He₃⁵⁺ as an isosceles triangle with an apex of 150°: a lower bound from the local energy, built term by term

An electron moves around these fixed nuclei, with positions (x, y, z) in bohr:
  1: charge 2 at (−0.17, 0, 0)
  2: charge 2 at (0.09, 0.97, 0)
  3: charge 2 at (0.09, −0.97, 0)
E is the ground-state energy. In atomic units, without the constant repulsion between the nuclei, H = −∇²/2 + V, where V is the sum over the nuclei of −(charge)/(distance from the nucleus). Write Δ for ∇².
A variational calculation with many Gaussians gives E ≈ −6.1111 (computed). The task is to prove a lower bound without a basis set.

Terms that are alike share a coefficient, and are written as sums:
  Σ is over all the nuclei
  Σ_A is over nucleus 1
  Σ_B is over nuclei 2 and 3
  Σ_K is over the pairs (1, 2) and (1, 3), 1.0 apart
  Σ_L is over the pair (2, 3), 1.9 apart
Inside a sum, a is the electron's distance from the first nucleus and b from the second. So |∇a| = 1 and Δa = 2/a, and c = ∇a·∇b is the cosine of the angle between the directions to the two nuclei. Also r² = x² + y² + z².

The local energy of φ = exp(−S) is
  W = Hφ/φ = V + ΔS/2 − |∇S|²/2.
For any state ψ, integration by parts gives ⟨ψ|H − W|ψ⟩ = ∫|∇ψ − ψ∇φ/φ|²/2 ≥ 0, so E ≥ inf W (Barta's inequality). Here S must be finite inside the region. It may have cusps, but no kink across a surface, which would add a delta function to W. W is concave in the coefficients of S, so optimizing them is a convex problem with one constraint for each configuration, and only a few constraints are active. Adding a multiple of f to S changes W at the rate Δf/2 − ∇S·∇f. It can raise the best bound by at most its coefficient times the sum of these rates, weighted by the active constraints' Lagrange multipliers. Limits are for ε → 0⁺. Where W diverges, the constraint is that its leading coefficient is not negative, and the rates are those of that coefficient. The rates use the printed coefficients. Multipliers and optimized values are only computed. The multipliers add up to 1, apart from those where W diverges, and negligible ones are left out. “Proved” means that W ≥ the bound was verified for all configurations by interval arithmetic on boxes, with 1/r as a coordinate far away, and with each pole bounded through its coefficient. Proved bounds are rounded down, and the gaps and their percentages come from the bounds and E as printed.

Start with S = α Σ_A(a) + β Σ_B(a), a product of orbitals on all the nuclei. W's poles at the nuclei must not be negative, so α ≥ 2 and β ≥ 2. But far away all the ∇a are parallel, so |∇S|² tends to at least 36, and the best bound is only −18. S needs each cusp only near its own nucleus.

Each new term comes from a scan of simple ones, with additive constants sized from the variational calculation. Every candidate in turn is added, with all the coefficients roughly optimized, and one is picked by how close its bound comes to the computed E, with a penalty for a long formula. The other candidates shown are sampled afterwards, favouring those that gain, but leaving out any that beat it or nearly tie. Pairs of the candidates shown are tried too, though some may be skipped. A pair is kept only if it looks clearly better than those tried that include the term picked and have no tiny coefficient. The search also tries dropping a term that it added earlier, or changing any additive constant in it. These tries are reported only when they are adopted.

Round 1. About 150 candidates are tried for a term γf, including these:
  f = ln(2 Σ_A(exp(−1.5a)) + Σ_B(exp(−1.5a))).
  f = ln(1.5 Σ_A(exp(−2.5a)) + Σ_B(exp(−2.5a))).
  f = Σ_K(1/(a + b)), Δf = Σ_K(−2/(a(a + b)²) − 2/(b(a + b)²) + 4(1 + c)/(a + b)³).
  f = Σ_L(ab/(2 + a + b)), Δf = Σ_L(2a/(b(2 + a + b)) + 2b/(a(2 + a + b)) + 2c/(2 + a + b) − 2a(2 + c)/(2 + a + b)² − 2b(2 + c)/(2 + a + b)² + 4ab(1 + c)/(2 + a + b)³).
  f = Σ_L(ab/(a + b)), Δf = Σ_L(2a/(b(a + b)) + 2b/(a(a + b)) + 2c/(a + b) − 2a(2 + c)/(a + b)² − 2b(2 + c)/(a + b)² + 4ab(1 + c)/(a + b)³).
With all the coefficients optimized again:
  f | best γ | bound
  ln(2 Σ_A(exp(−1.5a)) + Σ_B(exp(−1.5a))) | −1.9 | −6.27
  ln(1.5 Σ_A(exp(−2.5a)) + Σ_B(exp(−2.5a))) | −0.72 | −6.42
  Σ_K(1/(a + b)) | −1.3 | −12.25
  Σ_L(ab/(2 + a + b)) | 6.0 | −7.10
  Σ_L(ab/(a + b)) | 3.5 | −7.68
Keep ln(2 Σ_A(exp(−1.5a)) + Σ_B(exp(−1.5a))), so that S = α Σ_A(a) + β Σ_B(a) + γ ln(2 Σ_A(exp(−1.5a)) + Σ_B(exp(−1.5a))).
With γ = −1.88, β = 0.17 and α = −0.2, E ≥ −6.275 is proved, which leaves a gap of 0.16 to the computed E.
At the optimum, the active constraints are:
  (1) (−0.26, 0, 0.4), 0.41 from nucleus 1: multiplier 0.78
  (2) (−0.17, 0.98, 0), 0.26 from nucleus 2: multiplier 0.22

Round 2. About 140 candidates are tried for a term δf, including these:
  f = (x³ − 3xy²)/(0.1 + r²)², Δf = −36x³/(0.1 + r²)³ + 108xy²/(0.1 + r²)³ + 24r²x³/(0.1 + r²)⁴ − 72r²xy²/(0.1 + r²)⁴.
  f = Σ_K(ln(a + b)), Δf = Σ_K(2/(a(a + b)) + 2/(b(a + b)) − 2(1 + c)/(a + b)²).
  f = Σ_A(ln(2 + a)), Δf = Σ_A(2/(a(2 + a)) − 1/(2 + a)²).
  f = Σ_L((a − b)²), Δf = Σ_L(12 − 4a/b − 4b/a − 4c).
  f = Σ_A(a²/(2 + a)), Δf = Σ_A(6/(2 + a) − 6a/(2 + a)² + 2a²/(2 + a)³).
  f = Σ_A(a²/(0.5 + a)), Δf = Σ_A(6/(0.5 + a) − 6a/(0.5 + a)² + 2a²/(0.5 + a)³).
With all the coefficients optimized again:
  f | rates at (1), (2) | weighted sum | best δ | bound
  (x³ − 3xy²)/(0.1 + r²)² | 4.1, −5.7 | 1.9 | no gain (meaning under about 1% of what is left to gain)
  Σ_K(ln(a + b)) | −1.3, 0.10 | −0.99 | −0.10 | −6.183
  Σ_A(ln(2 + a)) | −0.045, −0.13 | −0.064 | −1.3 | −6.196
  Σ_L((a − b)²) | 3.1, −8.4 | 0.57 | no gain
  Σ_A(a²/(2 + a)) | 0.32, 0.025 | 0.26 | 0.39 | −6.202
  Σ_A(a²/(0.5 + a)) | 0.40, −0.13 | 0.28 | 0.16 | −6.235
Keep Σ_K(ln(a + b)), so that S = α Σ_A(a) + β Σ_B(a) + γ ln(2 Σ_A(exp(−1.5a)) + Σ_B(exp(−1.5a))) + δ Σ_K(ln(a + b)).
With δ = −0.1, γ = −1.95, β = 0.244 and α = −0.16, E ≥ −6.184 is proved, which leaves a gap of 0.073.
At the optimum, the active constraints are:
  (1) (−0.33, 0.99, 0), 0.42 from nucleus 2: multiplier 0.57
  (2) (−0.09, 0.34, 0), 0.35 from nucleus 1: multiplier 0.3
  (3) (−0.65, 0, 0), 0.48 from nucleus 1: multiplier 0.13

Round 3. About 130 candidates are tried for a term ηf, including these:
  f = Σ_L((a − b)²).
  f = x/√(1 + r²), Δf = 3r²x/((1 + r²)²√(1 + r²)) − 5x/((1 + r²)√(1 + r²)).
  f = Σ_A(ln(2 + a)).
  f = z²/(1 + r²)², Δf = 2/(1 + r²)² − 28z²/(1 + r²)³ + 24r²z²/(1 + r²)⁴.
  f = Σ_L(ln(a + b)), Δf = Σ_L(2/(a(a + b)) + 2/(b(a + b)) − 2(1 + c)/(a + b)²).
  f = 1/Σ(1/(0.3 + a)), for which, with m for the sum, ∇m = Σ((−1/(0.3 + a)²)∇a), Δm = Σ(2/(0.3 + a)³ − 2/(a(0.3 + a)²)) and Δf = 2|∇m|²/m³ − Δm/m².
With all the coefficients optimized again:
  f | rates at (1), (2), (3) | weighted sum | best η | bound
  Σ_L((a − b)²) | −3.8, −0.70, 2.5 | −2.1 | −0.018 | −6.163
  x/√(1 + r²) | 1.3, 0.029, 2.3 | 1.0 | 0.012 | −6.175
  Σ_A(ln(2 + a)) | −0.29, 0.56, −0.28 | −0.034 | −0.74 | −6.171
  z²/(1 + r²)² | 0.23, 0.79, 0.49 | 0.43 | 0.017 | −6.179
  Σ_L(ln(a + b)) | −0.583, 1.14, −0.738 | −0.086 | −0.11 | −6.177
  1/Σ(1/(0.3 + a)) | −0.18, 0.23, −0.35 | −0.079 | −0.11 | −6.175
Keep Σ_L((a − b)²), so that S = α Σ_A(a) + β Σ_B(a) + γ ln(2 Σ_A(exp(−1.5a)) + Σ_B(exp(−1.5a))) + δ Σ_K(ln(a + b)) + η Σ_L((a − b)²).
With η = −0.02, δ = −0.13, γ = −1.8, β = 0.282 and α = 0.05, E ≥ −6.165 is proved, which leaves a gap of 0.054.
At the optimum, the active constraints are:
  (1) (−0.75, 0, 0), 0.58 from nucleus 1: multiplier 0.69
  (2) (−0.01, 0.8, 0), 0.20 from nucleus 2: multiplier 0.19
  (3) (0, 0.2, 0), 0.26 from nucleus 1: multiplier 0.12
  (4) (ε − 0.17, 0, 0), on nucleus 1: εW → α − 1.23γ + 1.99δ − 2 (to three digits), multiplier 0.076

Round 4. About 120 candidates are tried for a term ζf, including these:
  f = Σ_K(ln(0.3 + ab)), Δf = Σ_K(2a/(b(0.3 + ab)) + 2b/(a(0.3 + ab)) + 2c/(0.3 + ab) − a²/(0.3 + ab)² − b²/(0.3 + ab)² − 2abc/(0.3 + ab)²).
  f = Σ_L(ln(1 + (a − b)²)), Δf = Σ_L(4(a − b)/(a(1 + (a − b)²)) − 4(a − b)/(b(1 + (a − b)²)) + 4(1 − c)/(1 + (a − b)²) + 8(a − b)²(c − 1)/(1 + (a − b)²)²).
  f = Σ_K(ln(0.1 + ab)), Δf = Σ_K(2a/(b(0.1 + ab)) + 2b/(a(0.1 + ab)) + 2c/(0.1 + ab) − a²/(0.1 + ab)² − b²/(0.1 + ab)² − 2abc/(0.1 + ab)²).
  f = 1/Σ(1/(0.3 + a)).
  f = ln(Σ(exp(−2.5a))), for which, with m for the sum, ∇m = Σ((−2.5 exp(−2.5a))∇a), Δm = Σ((6.25 − 5/a) exp(−2.5a)) and Δf = Δm/m − |∇m|²/m².
With all the coefficients optimized again:
  f | rates at (1), (2), (3), (4) | weighted sum | best ζ | bound
  Σ_K(ln(0.3 + ab)) | −4.8, 7.1, 5.2, 6.7 | −0.83 | −0.0072 | −6.161
  Σ_L(ln(1 + (a − b)²)) | 2.3, −4.0, 0.53, 0 | 0.89 | 0.028 | −6.148
  Σ_K(ln(0.1 + ab)) | −6.72, 10.3, 5.63, 20.1 | −0.48 | no gain
  1/Σ(1/(0.3 + a)) | −0.44, 1.2, 0.41, 0.47 | 0.0093 | no gain
  ln(Σ(exp(−2.5a))) | 2.86, −8.19, −3.31, −2.15 | −0.14 | −0.029 | −6.160
Keep Σ_L(ln(1 + (a − b)²)), so that S = α Σ_A(a) + β Σ_B(a) + γ ln(2 Σ_A(exp(−1.5a)) + Σ_B(exp(−1.5a))) + δ Σ_K(ln(a + b)) + η Σ_L((a − b)²) + ζ Σ_L(ln(1 + (a − b)²)).
With ζ = 0.03, η = −0.05, δ = −0.12, γ = −1.685, β = 0.291 and α = 0.172, E ≥ −6.149 is proved, which leaves a gap of 0.038.
At the optimum, the active constraints are:
  (1) (−0.71, 0.25, 0), 0.60 from nucleus 1: multiplier 0.71
  (2) (0.11, 0.28, 0), 0.40 from nucleus 1: multiplier 0.16
  (3) (0.06, 0.81, 0), 0.16 from nucleus 2: multiplier 0.13
  (4) (ε − 0.17, 0, 0), on nucleus 1: εW → α − 1.23γ + 1.99δ − 2 (to three digits), multiplier 0.24

Round 5. About 120 candidates are tried for a term κf, including these:
  f = Σ_K(1/(a + b)).
  f = Σ_A(ln(0.1 + a²)), Δf = Σ_A(6/(0.1 + a²) − 4a²/(0.1 + a²)²).
  f = z²/(0.1 + r²), Δf = 2/(0.1 + r²) − 14z²/(0.1 + r²)² + 8r²z²/(0.1 + r²)³.
  f = Σ_K((a − b)²/(a + b)²), Δf = Σ_K(4(a − b)/(a(a + b)²) − 4(a − b)/(b(a + b)²) + 4(1 − c)/(a + b)² − 4(a − b)²/(a(a + b)³) − 4(a − b)²/(b(a + b)³) + 12(1 + c)(a − b)²/(a + b)⁴).
With all the coefficients optimized again:
  f | rates at (1), (2), (3), (4) | weighted sum | best κ | bound
  Σ_K(1/(a + b)) | 2.0, −1.9, −7.4, −2.0 | −0.33 | −0.036 | −6.139
  Σ_A(ln(0.1 + a²)) | −3.5, 2.3, 2.5, 0 | −1.8 | −0.0066 | −6.142
  z²/(0.1 + r²) | 1.5, 5.2, 1.3, 0 | 2.1 | 0.0011 | −6.146
  Σ_K((a − b)²/(a + b)²) | 1.7, 3.4, −8.3, −8.0 | −1.2 | −0.0023 | −6.146
Keep Σ_K(1/(a + b)), so that S = α Σ_A(a) + β Σ_B(a) + γ ln(2 Σ_A(exp(−1.5a)) + Σ_B(exp(−1.5a))) + δ Σ_K(ln(a + b)) + η Σ_L((a − b)²) + ζ Σ_L(ln(1 + (a − b)²)) + κ Σ_K(1/(a + b)).
With κ = −0.04, ζ = 0.026, η = −0.043, δ = −0.173, γ = −1.7, β = 0.31 and α = 0.18, E ≥ −6.14 is proved, which leaves a gap of 0.029.
At the optimum, the active constraints are:
  (1) (0.13, 0.23, 0), 0.38 from nucleus 1: multiplier 0.46
  (2) (0.12, 1.13, 0.4), 0.43 from nucleus 2: multiplier 0.34
  (3) (−0.62, 0.22, 0.01), 0.50 from nucleus 1: multiplier 0.2
  (4) (ε − 0.17, 0, 0), on nucleus 1: εW → α − 1.23γ + 1.99δ − 1.98κ − 2 (to three digits), multiplier 0.18

Round 6. About 120 candidates are tried for a term νf, including these:
  f = 1/(1 + r²), Δf = 8r²/(1 + r²)³ − 6/(1 + r²)².
  f = z²/(1 + r²)².
  f = Σ_B(√(1 + a²)), Δf = Σ_B(3/√(1 + a²) − a²/((1 + a²)√(1 + a²))).
  f = Σ_K((a − b)⁴), Δf = Σ_K(8(a − b)³/a − 8(a − b)³/b + 24(1 − c)(a − b)²).
  f = x²y²/(1 + r²)², Δf = 2x²/(1 + r²)² + 2y²/(1 + r²)² − 44x²y²/(1 + r²)³ + 24r²x²y²/(1 + r²)⁴.
With all the coefficients optimized again:
  f | rates at (1), (2), (3), (4) | weighted sum | best ν | bound
  1/(1 + r²) | −1.7, 0.87, 0.72, 0 | −0.34 | −0.036 | −6.1304
  z²/(1 + r²)² | 0.87, −0.059, 0.49, 0 | 0.48 | 0.0042 | −6.1371
  Σ_B(√(1 + a²)) | 1.61, −1.25, −0.743, 0 | 0.17 | 0.024 | −6.1358
  Σ_K((a − b)⁴) | 3.3, 0.034, 2.3, −8.1 | 0.53 | no gain
  x²y²/(1 + r²)² | 0.024, 0.18, 0.0046, 0 | 0.073 | 0.0074 | −6.1383
Keep 1/(1 + r²), so that S = α Σ_A(a) + β Σ_B(a) + γ ln(2 Σ_A(exp(−1.5a)) + Σ_B(exp(−1.5a))) + δ Σ_K(ln(a + b)) + η Σ_L((a − b)²) + ζ Σ_L(ln(1 + (a − b)²)) + κ Σ_K(1/(a + b)) + ν/(1 + r²).
With ν = −0.04, κ = −0.094, ζ = 0.02, η = −0.044, δ = −0.263, γ = −1.728, β = 0.319 and α = 0.218, E ≥ −6.131 is proved, which leaves a gap of 0.020.

In all, S = 0.218 Σ_A(a) + 0.319 Σ_B(a) − 1.728 ln(2 Σ_A(exp(−1.5a)) + Σ_B(exp(−1.5a))) − 0.263 Σ_K(ln(a + b)) − 0.044 Σ_L((a − b)²) + 0.02 Σ_L(ln(1 + (a − b)²)) − 0.094 Σ_K(1/(a + b)) − 0.04/(1 + r²)
gives E ≥ −6.131. The gap is 0.33% of the binding energy, −E.